Ground state of 8 particles with the Yukawa repulsion exp(−0.5r)/r in a 3D harmonic trap

8 identical classical particles move in 3 dimensions, each with the energy U = ρ²/2 at distance ρ from the centre. Each of the 28 pairs adds v = exp(−0.5r)/r, with r the straight-line distance. Enclose the lowest energy E₀ over all configurations.

Bounds are rounded outwards (lower ones down, upper ones up). Gaps come from the printed bounds.

The tangent in r² at r = 1.84 gives v ≥ 0.4245 − 0.061414r² (rounded outwards). As Σ_pairs r² ≤ 8 Σρ², each particle is left with U − 0.491312ρ² ≥ 0, and E₀ ≥ 11.886.

The best of 600 numerical descents (point group D4d), with its particles grouped by ρ, and with distances and energies from the unrounded positions:
particles | ρ | nearest r | ΣU | Σv within
8 | 1.242 | 1.455 | 6.1653 | 6.6512
The total, verified and rounded up, gives E₀ ≤ 12.817.

Let K(x, x′) = Σ_m K_m(ρ, ρ′) P_m(cos γ), with Legendre polynomials of the angle γ at the centre. If each K_m is a positive semidefinite form in a few functions of ρ, then Σ_ij K, with i = j included, is a sum of squares. Subtracting it and sharing the one-body terms among the pairs gives E₀ ≥ 28 min [v − 2K(x, x′) + W(x) + W(x′)] with W = [U − K(x, x)]/7. With functions adapted to the trial configuration above, a semidefinite program picks K at sampled positions, and the minimum is then bounded rigorously on small cells, and far out by the growth of U. Its dual, the relaxed optimum, is a pair distribution that no configuration need have. The table gives its (uncertified) particle count and mean ρ. Gaps are relative to 8a|v′(a)| = 4.57, with a = 1.46 the median nearest distance.
functions for m = 0, 1, … | relaxed optimum | lower bound | gap | seconds
3 1 | 8 at 1.21 | 11.988 | 18% | 4.4
3 1 1 1 | 8 at 1.18 | 12.514 | 6.6% | 4.0
4 2 2 1 1 | 8 at 1.24 | 12.788 | 0.63% | 4.7
4 3 2 2 1 1 1 | 8 at 1.24 | 12.788 | 0.63% | 4.1
5 3 3 3 2 2 1 1 1 | 8 at 1.24 | 12.795 | 0.48% | 5.4

A harmonic costs nothing on a thin shell where its own sum vanishes. On the trial's largest row, the unrounded angles give Σ_ij P_m(cos γ) = 0, 0.06, 0, 8.78, 21.95, 4.17, 4.62, 1.91 for m = 1 to 8. Of the best kernel's gap of 0.022 (with shares from unrounded values), 64% is the trial's Σ_ij K, led by m = 7 (45%) and m = 2 (19%). Passing from sampled positions to whole cells loses 2%, and the rest is pairs above the minimum.

In all, 12.795 ≤ E₀ ≤ 12.817, a gap of 0.48% against the tangent's 20%.